Uncertainty principles compared for a Coulomb-plus-quadratic potential in four dimensions

(a) A particle in four dimensions has H = −∇² + V with V = 2r² − 10/r (ħ²/2m = 1). E₀ is its lowest energy with angular momentum ℓ = 1. Find which inequalities for the kinetic energy T bound E₀, and how well.
(b) As in (a), with V = 2r² − 16/r.

Bounds are rounded outwards (lower ones down, upper ones up). Gaps and percentages come from the rounded numbers as printed.

(a) Writing ψ = rYf(r), with Y a spherical harmonic, makes f a radial function in 6 dimensions, with ∇²f = f″ + 5f′/r and weight r⁵.

The radial field r^q has divergence (q + 5)r^(q − 1), so Cauchy–Schwarz gives 4T⟨r^(2q)⟩ ≥ (q + 5)²⟨r^(q − 1)⟩². The power means ⟨r^k⟩^(1/k) grow with k.

Hardy, q = −1. T ≥ 4⟨1/r²⟩, so H ≥ U = 2r² − 10/r + 4/r², and
  r²(U + 103/20) = 2r⁴ + 103r²/20 − 10r + 4 = 2(r² − 1/2)² + (50/7)(r − 7/10)² + r²/140 ≥ 0
gives E₀ ≥ −103/20 = −5.15.

Coulomb, q = 0. With s = 1/⟨1/r⟩, T ≥ 25/(4s²), while ⟨r²⟩ ≥ s² and ⟨1/r⟩ = 1/s. So ⟨H⟩ ≥ F = 2s² − 10/s + 25/(4s²), and
  s²(F + 9/5) = 2s⁴ + 9s²/5 − 10s + 25/4 = 2(s² − 7/8)² + (53/10)(s − 50/53)² + 3/1696 ≥ 0
gives E₀ ≥ −9/5 = −1.8.

Heisenberg, q = 1. With s = √⟨r²⟩, T ≥ 9/s². But ⟨1/r⟩ ≥ 1/s points the wrong way for −10/r, so the minimum of 2s² − 10/s + 9/s², about 0.7522, is not shown to be a bound. Numerically it lies above E₀.

Sharing T. A share α holds off the attraction, as αT − 10⟨1/r⟩ ≥ −4/α by q = 0, and the rest uses q = 1, with s = √⟨r²⟩ and T ≥ 9/s². The best share is near 0.71. For α = 7/10 the rest is at least F = 2s² + 27/(10s²), and
  s²(F − 37/8) = 2s⁴ − 37s²/8 + 27/10 = 2(s² − 37/32)² + 67/2560 ≥ 0
gives E₀ ≥ −40/7 + 37/8 = −61/56 > −1.090.

Upper bound. The mean energy of any trial state is at least E₀. The state f = e^(−ar) has ⟨rⁿ⁺¹⟩/⟨rⁿ⟩ = (n + 6)/(2a), and kinetic energy a². So ⟨H⟩ = a² + 21/a² − 4a, which has a minimum near a = 2.88, and a = 3 gives E₀ ≤ 9 + 7/3 − 12 = −2/3 < −0.666.

A more flexible state does better. Take f = (1 + 6r)φ with φ = e^(−15r/4), so that f′/φ = 9/4 − 45r/2. Averaging over the normalized φ², ⟨rⁿ⁺¹⟩/⟨rⁿ⟩ = 2(n + 6)/15, so ⟨1/r⟩ = 3/2, ⟨r⟩ = 4/5, ⟨r²⟩ = 56/75, ⟨r³⟩ = 896/1125 and ⟨r⁴⟩ = 1792/1875. Then
  norm = ⟨36r² + 12r + 1⟩ = 672/25 + 48/5 + 1 = 937/25
  kinetic = ⟨2025r²/4 − 405r/4 + 81/16⟩ = 378 − 81 + 81/16 = 4833/16
  potential = ⟨72r⁴ + 24r³ + 2r² − 360r − 120 − 10/r⟩ = 43008/625 + 7168/375 + 112/75 − 288 − 120 − 15 = −208487/625
and E₀ ≤ (4833/16 − 208487/625)/(937/25) < −0.840.

So −1.090 ≤ E₀ ≤ −0.840, a gap of 3.1% of the kinetic energy (7.97). Numerically (uncertified) E₀ ≈ −0.8727. On the same scale the lower bounds −5.150, −1.800 and −1.090 miss it by 54%, 12% and 2.7%, and the upper bounds −0.666 and −0.840 by 2.6% and 0.41%.

(b) Hardy, q = −1. T ≥ 4⟨1/r²⟩, so H ≥ U = 2r² − 16/r + 4/r², and
  r²(U + 78/5) = 2r⁴ + 78r²/5 − 16r + 4 = 2(r² − 1/4)² + (83/5)(r − 40/83)² + 13/664 ≥ 0
gives E₀ ≥ −78/5 = −15.6.

Coulomb, q = 0. With s = 1/⟨1/r⟩, T ≥ 25/(4s²), while ⟨r²⟩ ≥ s² and ⟨1/r⟩ = 1/s. So ⟨H⟩ ≥ F = 2s² − 16/s + 25/(4s²), and
  s²(F + 137/15) = 2s⁴ + 137s²/15 − 16s + 25/4 = 2(s² − 1/2)² + (256/23)(s − 23/32)² + s²/345 ≥ 0
gives E₀ ≥ −137/15 > −9.134.

Heisenberg, q = 1. With s = √⟨r²⟩, T ≥ 9/s². But ⟨1/r⟩ ≥ 1/s points the wrong way for −16/r, so the minimum of 2s² − 16/s + 9/s², about −5.069, is not shown to be a bound. Numerically it lies above E₀.

Sharing T. A share α holds off the attraction, as αT − 16⟨1/r⟩ ≥ −256/(25α) by q = 0, and the rest uses q = 1, with s = √⟨r²⟩ and T ≥ 9/s². The best share is near 0.89. For α = 7/8 the rest is at least F = 2s² + 9/(8s²), and
  s²(F − 3) = 2s⁴ − 3s² + 9/8 = 2(s² − 3/4)² ≥ 0
gives E₀ ≥ −2048/175 + 3 = −1523/175 > −8.703.

Upper bound. The state f = e^(−ar) has ⟨rⁿ⁺¹⟩/⟨rⁿ⟩ = (n + 6)/(2a), and kinetic energy a². So ⟨H⟩ = a² + 21/a² − 32a/5, which has a minimum near a = 3.64, and a = 7/2 gives E₀ ≤ 49/4 + 12/7 − 112/5 = −1181/140 < −8.435.

A more flexible state does better. Take f = (1 + 5r/2)φ with φ = e^(−9r/2), so that f′/φ = −45r/4 − 2. Averaging over the normalized φ², ⟨rⁿ⁺¹⟩/⟨rⁿ⟩ = (n + 6)/9, so ⟨1/r⟩ = 9/5, ⟨r⟩ = 2/3, ⟨r²⟩ = 14/27, ⟨r³⟩ = 112/243 and ⟨r⁴⟩ = 112/243. Then
  norm = ⟨25r²/4 + 5r + 1⟩ = 175/54 + 10/3 + 1 = 409/54
  kinetic = ⟨2025r²/16 + 45r + 4⟩ = 525/8 + 30 + 4 = 797/8
  potential = ⟨25r⁴/2 + 10r³ + 2r² − 100r − 80 − 16/r⟩ = 1400/243 + 1120/243 + 28/27 − 200/3 − 80 − 144/5 = −22148/135
and E₀ ≤ (797/8 − 22148/135)/(409/54) = −69589/8180 < −8.507.

So −8.703 ≤ E₀ ≤ −8.507, a gap of 1.5% of the kinetic energy (13.1). Numerically (uncertified) E₀ ≈ −8.5170. On the same scale the lower bounds −15.600, −9.134 and −8.703 miss it by 54%, 4.7% and 1.4%, and the upper bounds −8.435 and −8.507 by 0.63% and 0.076%.